The ground-state spin of Fe₁₀ as a 10-site fragment of the face-centred cubic lattice

All 10 sites are Fe³⁺ (s = 5/2). H = Σ J Sᵢ·Sⱼ over 18 bonds (model values, cm⁻¹):
J = 30 on 1–2, 1–4, 1–5, 1–6, 1–8, 2–5, 2–7, 2–8, 2–9, 3–5, 4–5, 4–6, 5–7, 5–8, 6–8, 7–9, 8–9, 8–10
Without diagonalizing, which total spin from 0 to 25 has the least energy E(S)? M is the total Sᶻ.

Bounds are rounded outwards (lower ones down, upper ones up). Differences and the percentage come from the printed bounds.

Lieb–Mattis fails on the loop 1–2–5–1, with its 3 antiferromagnetic bonds. A best collinear state turns 2, 3, 4, 7, 8 down and frustrates 1–5, 1–6, 2–7, 2–8, for an energy −3375 + 2×750 = −1875 and |M| = 0.

S(A) sums the spins on the sites A, and a ⊗ b → c gives the sizes of two spins and of their sum. In a coupled state Sᵢ acts as gᵢS(A) (projection theorem), with g = 1 at first. Joining A to B adds the energy K times the product S(A)·S(B), where K = Σ J gᵢgⱼ over the bonds between them:
  Align S(3,4,7,8) to 10: g = 1/4.
  Align S(5,10) to 5: g = 1/2.
  S(3,4,7,8) with S₆, 10 ⊗ 5/2 → 15/2: product (63.75 − 110 − 8.75)/2 = −27.5, K = 2×30×(1/4) = 15, energy −412.5; g scales by (110 − 27.5)/63.75 = 22/17 and −5/17.
  S(3,4,6,7,8) with S(5,10), 15/2 ⊗ 5 → 5/2: product (8.75 − 63.75 − 30)/2 = −42.5, K = 5×30×(11/34)×(1/2) = 825/34, energy −1031.25; g scales by (63.75 − 42.5)/8.75 = 17/7 and −10/7.
  S(3…8,10) with S₉, 5/2 ⊗ 5/2 → 1: product (2 − 8.75 − 8.75)/2 = −7.75, K = 2×30×(11/14) = 330/7, energy −5115/14; g scales by 1/2 and 1/2.
  S₁ with S(3…10), 5/2 ⊗ 1 → 7/2: product (15.75 − 8.75 − 2)/2 = 2.5, K = 2×30×(11/28) + 2×30×(−5/14) = 15/7, energy 75/14; g scales by (8.75 + 2.5)/15.75 = 5/7 and 2/7.
  S(1,3…10) with S₂, 7/2 ⊗ 5/2 → 1: product (2 − 15.75 − 8.75)/2 = −11.25, K = 30×(5/7) + 30×(−5/49) + 2×30×(11/98) + 30×(1/7) = 1440/49, energy −16200/49.
So min E ≤ −412.5 − 1031.25 − 5115/14 + 75/14 − 16200/49 < −2134.3, with S = 1. A matrix-product state certifies E(0) ≤ −2276.9. Any sector with a lower bound above that is out.

Split H − 157.5M into solvable pieces, whose minima add up to a lower bound. M′ is a piece's own M:
  15 S₅·S(3,4) − 52.5M′ is least at 5/2 ⊗ 5 → 5/2: 15×(−15) − 52.5×(5/2) = −356.25; likewise S₅·S(3,7), S₈·S(6,10) and S₈·S(9,10)
  15 S₅·S(4,7) is least at 5/2 ⊗ 5 → 5/2: 15×(−15) = −225; likewise S₈·S(6,9)
  15 S(1,4,6)² − 105M′ is least at spin 5/2: 15×8.75 − 105×(5/2) = −131.25; likewise S(2,7,9)²
  15 S(1,2,5,8)² − 52.5M′ is least at spin 1: 15×2 − 52.5×1 = −22.5
Bonds in several pieces get their full J: 2×15 = 30 on 3–5, 4–5 (and bonds equivalent by symmetry). The pieces' fields total 105 + 52.5 = 157.5 on 1, 2, 4, 6, 7, 9; 2×52.5 = 105 on 3, 10; 3×52.5 = 157.5 on 5, 8. The field missing on single spins costs at most 2×52.5×(5/2) = 262.5. Subtract the squares' s(s+1) terms, 1312.5. The sum is −4×356.25 − 2×225 − 2×131.25 − 22.5 − 262.5 − 1312.5 = −3735, so at M = S, E(S) ≥ −3735 + 157.5S. That reaches −2276.9 at S ≈ 9.26, and excludes S ≥ 10.

A moment bound minimizes ⟨H⟩ requiring only ⟨O†O⟩ ≥ 0 for spin polynomials O of a given degree (at degree 3, scalars and vectors on connected sites), and that S² acts as S(S+1) in the moments used. Optimality adds two facts about a sector's lowest state: ⟨[H, Sᵢ·Sⱼ×Sₖ]⟩ = 0, and ⟨[O, [H, O]]⟩ ≥ 0 for O = Σ c Sᵢ·Sⱼ. Certified bounds on E(S) (costs are for S = 0), with a dash where one wasn't run:
S | multiplets | degree 1 (16 moments, <0.1 s) ≥ | degree 2 (308, 0.2 s) ≥ | + optimality (308, 0.4 s) ≥ | + degree 3 (1735, 6 s) ≥ | trial ≤
0 | 70,146 | −2798.4 | −2300.9 | −2293.5 | −2277.6 | −2276.9
1 | 204,050 | −2791.1 | −2295.0 | −2287.5 | −2271.3 | −2269.4
2 | 319,725 | −2776.1 | −2282.0 | −2274.3 | – | –
3 | 407,925 | −2753.2 | −2260.9 | – | – | –
4 | 463,155 | −2721.4 | −2230.5 | – | – | –
5 | 484,155 | −2680.0 | −2189.1 | – | – | –
6 | 473,670 | −2627.7 | −2134.9 | – | – | –
7 | 437,590 | −2563.1 | −2065.9 | – | – | –
8 | 383,670 | −2484.8 | −1980.6 | – | – | –
9 | 320,166 | −2391.2 | −1877.6 | – | – | –
The spins not listed are already excluded.

Degree 1 removes none; degree 2 removes S = 3 to 9; optimality removes S = 2; degree 3 removes S = 1. E(0) is enclosed to 0.7 cm⁻¹ (0.031% of 2276.9). So the ground state has S = 0, as the collinear state suggests. The lowest level of another spin lies between −2274.3 + 2276.9 = 2.6 and −2269.4 + 2277.6 = 8.2 cm⁻¹ higher.

Uncertified, symmetrized ⟨Sᵢ·Sⱼ⟩ at S = 0 in the last relaxation (trial state in brackets), for one bond of each symmetry class: −7.64 (−7.65) on 1–2, −2.48 (−2.46) on 1–4, −0.09 (−0.09) on 1–5, −7.16 (−7.16) on 3–5, −6.36 (−6.37) on 4–5, −5.90 (−5.90) on 4–6, −6.42 (−6.42) on 5–8.